Lattice gas on the cubic lattice of linked octahedra, with V₁, V₂, V₃ and V₄

The infinite cubic lattice of linked octahedra consists of the integer points (x, y, z) with exactly two coordinates divisible by 3, with metric R² = x² + y² + z². Each site has an occupation n = 0 or 1, and H = Σ V nᵢnⱼ, counting each pair once, with couplings labelled by symmetry class.

class | R² | example | pairs per site
1 | 1 | (1,0,0) to (2,0,0) | 1/2
2 | 2 | (1,0,0) to (0,1,0) | 2
3 | 4 | (−1,0,0) to (1,0,0) | 1/2
4 | 5 | (2,0,0) to (0,1,0) | 4

Bound the least energy per site E₀ at each density θ from 0 to 1/2, for (V₁, V₂, V₃, V₄) = (10, 5, 2, −3), (8, 3, 2, 1) and (6, 2, 2, 1).

With spatial averages θ = ⟨n⟩ and P = ⟨nᵢnⱼ⟩, the energy per site is E = (1/2)V₁P₁ + 2V₂P₂ + (1/2)V₃P₃ + 4V₄P₄. An inequality that holds in every state of a small cluster can be averaged over all the cluster's symmetry images. That makes it a linear constraint on these moments in any configuration, periodic or not. Below, a, b, c, … are the values on a cluster's sites, in order, and brackets give the classes of their pairs. Coexisting domains of two structures attain the chord between their points (θ, E). Kanamori's method proves a chord to be E₀ by writing E minus the chord as a sum of nonnegative terms.

For (10, 5, 2, −3), E = 5P₁ + 10P₂ + P₃ − 12P₄. A search of periodic cells suggests these structures, with moments (θ, P₁, P₂, P₃, P₄):
I: the empty lattice; (0, 0, 0, 0, 0); E = 0
II: particles only at (0,0,−4), (0,0,1), (0,3,1), (−1,0,3), (1,0,3), (0,2,3), (0,4,3), (0,0,5), with periods (3,3,0), (3,−3,0), (3,0,9) (36-site cell, space group I4/mcm); (2/9, 0, 0, 1/9, 1/9); E = −11/9
III: particles only at (0,−1,0), (2,0,0), (0,1,0), (1,0,3), with periods (3,3,0), (3,0,3), (0,3,3) (12-site cell, space group I4/mcm); (1/3, 0, 0, 1/3, 1/6); E = −5/3
IV: particles only at (0,0,−1), (−1,0,0), (2,0,0), (0,2,0), (0,0,1), (0,1,3), with periods (3,3,0), (3,0,3), (0,3,3) (12-site cell, space group I4cm); (1/2, 0, 1/6, 1/3, 1/3); E = −2

On the triangle a (2,0,0), b (0,1,0), c (0,0,1) [bc in class 2; ab, ac in 4], the integer N = b+c−a has ⟨N⟩ = θ and ⟨N²⟩ = 3θ + 2P₂ − 4P₄, so N(N−1) ≥ 0 gives L₁ = θ + P₂ − 2P₄ ≥ 0.
On the tetrahedron a (−1,0,0), b (1,0,0), c (0,2,0), d (0,0,1) [ad, bd in 2; ab in 3; ac, bc, cd in 4], N = a+b−c+d has ⟨N⟩ = 2θ and ⟨N²⟩ = 4θ + 4P₂ + 2P₃ − 6P₄, so N(N−1) ≥ 0 gives L₂ = θ + 2P₂ + P₃ − 3P₄ ≥ 0.
Chord I–II is exact, as E + (11/2)θ = (9/2)L₁ + L₂ + 5P₁ + (7/2)P₂ ≥ 0.
On the regular octahedron a (0,0,−1), b (0,−1,0), c (−1,0,0), d (1,0,0), e (0,1,0), f (0,0,1) [ab, ac, ad, ae, bc, bd, bf, ce, cf, de, df, ef in 2; af, be, cd in 3], N = a+b+c+d+e+f has ⟨N⟩ = 6θ and ⟨N²⟩ = 6θ + 24P₂ + 6P₃, so (N−1)(N−2) ≥ 0 gives L₃ = 1 − 6θ + 12P₂ + 3P₃ ≥ 0.
Chord II–III is exact, as E − (−4θ − 1/3) = 6L₁ + (1/3)L₃ + 5P₁ ≥ 0.
On the sites of L₃, N = a+b+c+d+e+f has ⟨N⟩ = 6θ and ⟨N²⟩ = 6θ + 24P₂ + 6P₃, so (N−2)(N−3) ≥ 0 gives L₄ = 1 − 4θ + 4P₂ + P₃ ≥ 0.
Chord III–IV is exact, as E − (−2θ − 1) = 6L₁ + L₄ + 5P₁ ≥ 0.

So at chemical potential μ the ground state has θ = 2/9 for −11/2 < μ < −4 and θ = 1/3 for −4 < μ < −2. A linear program at fixed θ also bounds E₀, starting from the range that the one-site moment leaves each term alone (Fréchet's inequalities). The table gives its bound at the θ of II, III and IV as larger clusters are admitted, and the worst gap there, relative to the 3 by which IV beats a random arrangement with the same θ, which has E = 1.

θ | 2/9 | 1/3 | 1/2 | gap
each term alone (Fréchet) | −8/3 | −4 | −6 | 133%
plus L on ≤ 3 sites | −4/3 | −2 | −3 | 33%
plus L on ≤ 4 sites | −11/9 | −11/6 | −11/4 | 25%
plus L on ≤ 6 sites | −11/9 | −5/3 | −2 | 0

For (8, 3, 2, 1), E = 4P₁ + 6P₂ + P₃ + 4P₄. The candidates are:
I: θ = 0, E = 0
V: particles only where y ≡ 2 mod 3 (6-site cell, space group P4mm); (1/6, 0, 0, 0, 0); E = 0
VI: particles only at (0,0,−1), (3,1,0), (1,3,0), (0,0,1), (2,0,3), (0,2,3), with periods (3,3,3), (3,−3,3), (−3,3,3) (24-site cell, space group Im-3m); (1/4, 0, 0, 1/4, 0); E = 1/4
VII: particles only where x + y ≡ 2 mod 3 (6-site cell, space group Amm2); (1/3, 0, 1/12, 0, 1/12); E = 5/6
VIII: particles only at (0,0,−1), (0,2,0), (0,0,1), (1,0,3), (0,1,3), with periods (3,0,0), (0,3,0), (0,0,6) (12-site cell, space group Pm); (5/12, 0, 1/8, 1/6, 1/6); E = 19/12
IX: particles only where x − y + z ≡ 1 mod 3 (6-site cell, space group R3m); (1/2, 0, 1/4, 0, 1/4); E = 5/2

Chord I–V is exact, as E = 4P₁ + 6P₂ + P₃ + 4P₄ ≥ 0.
On a (0,0,−1), b (0,−1,0), c (1,0,0), d (2,0,0), e (0,1,0), f (0,0,1) [cd in 1; ab, ac, ae, bc, bf, ce, cf, ef in 2; af, be in 3; ad, bd, de, df in 4], N = a+b+c+d+e+f has ⟨N⟩ = 6θ and ⟨N²⟩ = 6θ + 2P₁ + 16P₂ + 4P₃ + 8P₄, so (N−1)(N−2) ≥ 0 gives L₅ = 1 − 6θ + P₁ + 8P₂ + 2P₃ + 4P₄ ≥ 0.
Chord V–VI is exact, as E − (3θ − 1/2) = (1/2)L₅ + (7/2)P₁ + 2P₂ + 2P₄ ≥ 0.
On the sites of L₅, N = a+b+2c+2d+e+f has ⟨N⟩ = 8θ and ⟨N²⟩ = 12θ + 8P₁ + 24P₂ + 4P₃ + 16P₄, so (N−2)(N−3) ≥ 0 gives L₆ = 3 − 14θ + 4P₁ + 12P₂ + 2P₃ + 8P₄ ≥ 0.
Chord VI–VII is exact, as E − (7θ − 3/2) = (1/2)L₆ + 2P₁ ≥ 0.
On a (0,0,−1), b (0,−1,0), c (−1,0,0), d (1,0,0), e (2,0,0), f (0,1,0), g (0,2,0), k (0,0,1), l (0,0,2), add these lines, whose means follow the arrows:
  −4(e + g + l) − 5(a + b + c) − 9(d + f + k) → −54θ
  4(de + fg + kl) → 12P₁
  5(df + dk + fk) + 3(ad + af + bd + bk + cf + ck) + ab + ac + bc → 36P₂
  2(ak + bf + cd) → 6P₃
  2(ae + ag + be + bl + cg + cl + dg + dl + ef + ek + fl + gk) → 24P₄
Over 2⁹ states the least sum is −13, so L₇ = 13 − 54θ + 12P₁ + 36P₂ + 6P₃ + 24P₄ ≥ 0.
Chord VII–VIII is exact, as E − (9θ − 13/6) = (1/6)L₇ + 2P₁ ≥ 0.
On the sites of L₅, N = a+b+2c+2d+e+f has ⟨N⟩ = 8θ and ⟨N²⟩ = 12θ + 8P₁ + 24P₂ + 4P₃ + 16P₄, so (N−3)(N−4) ≥ 0 gives L₈ = 3 − 11θ + 2P₁ + 6P₂ + P₃ + 4P₄ ≥ 0.
Chord VIII–IX is exact, as E − (11θ − 3) = L₈ + 2P₁ ≥ 0.
So θ = 1/6 for 0 < μ < 3, θ = 1/4 for 3 < μ < 7, θ = 1/3 for 7 < μ < 9 and θ = 5/12 for 9 < μ < 11. At θ = 1/2 the linear program's bound, with Fréchet's inequalities always kept, drops from 5/2 to 7/3 without L₈. No other single L matters there.

For (6, 2, 2, 1), E = 3P₁ + 4P₂ + P₃ + 4P₄. The candidates are:
I: θ = 0, E = 0
V: θ = 1/6, E = 0
VI: θ = 1/4, E = 1/4
VII: θ = 1/3, E = 2/3
IX: θ = 1/2, E = 2

Chord I–V is exact, as E = 3P₁ + 4P₂ + P₃ + 4P₄ ≥ 0.
Chord V–VI is exact, as E − (3θ − 1/2) = (1/2)L₅ + (5/2)P₁ + 2P₄ ≥ 0.
On the sites of L₇, add:
  −(e + g + l) − 2(a + b + c + d + f + k) → −15θ
  de + fg + kl → 3P₁
  ab + ac + ad + af + bc + bd + bk + cf + ck + df + dk + fk → 12P₂
  ak + bf + cd → 3P₃
  ae + ag + be + bl + cg + cl + dg + dl + ef + ek + fl + gk → 12P₄
Over 2⁹ states the least sum is −3, so L₉ = 1 − 5θ + P₁ + 4P₂ + P₃ + 4P₄ ≥ 0.
Chord VI–VII is exact, as E − (5θ − 1) = L₉ + 2P₁ ≥ 0.
On a (0,0,−2), b (0,0,−1), c (0,−2,0), d (0,−1,0), e (−2,0,0), f (−1,0,0), g (1,0,0), k (2,0,0), l (0,1,0), m (0,2,0), o (0,0,1), p (0,0,2), add:
  −2(a + c + e + k + m + p) − 6(b + d + f + g + l + o) → −48θ
  2(ab + cd + ef + gk + lm + op) → 12P₁
  2(bd + bf + bg + bl + df + dg + do + fl + fo + gl + go + lo) → 24P₂
  2(bo + dl + fg) → 6P₃
  ad + af + ag + al + bc + be + bk + bm + cf + cg + co + de + dk + dp + el + eo + fm + fp + gm + gp + kl + ko + lp + mo → 24P₄
Over 2¹² states the least sum is −12, so L₁₀ = 2 − 8θ + 2P₁ + 4P₂ + P₃ + 4P₄ ≥ 0.
Chord VII–IX is exact, as E − (8θ − 2) = L₁₀ + P₁ ≥ 0.
So θ = 1/6 for 0 < μ < 3, θ = 1/4 for 3 < μ < 5 and θ = 1/3 for 5 < μ < 8. At θ = 1/2 the linear program's bound drops from 2 to 5/3 without L₁₀. No other single L matters there.

The searches whose results were kept took 0.5 s.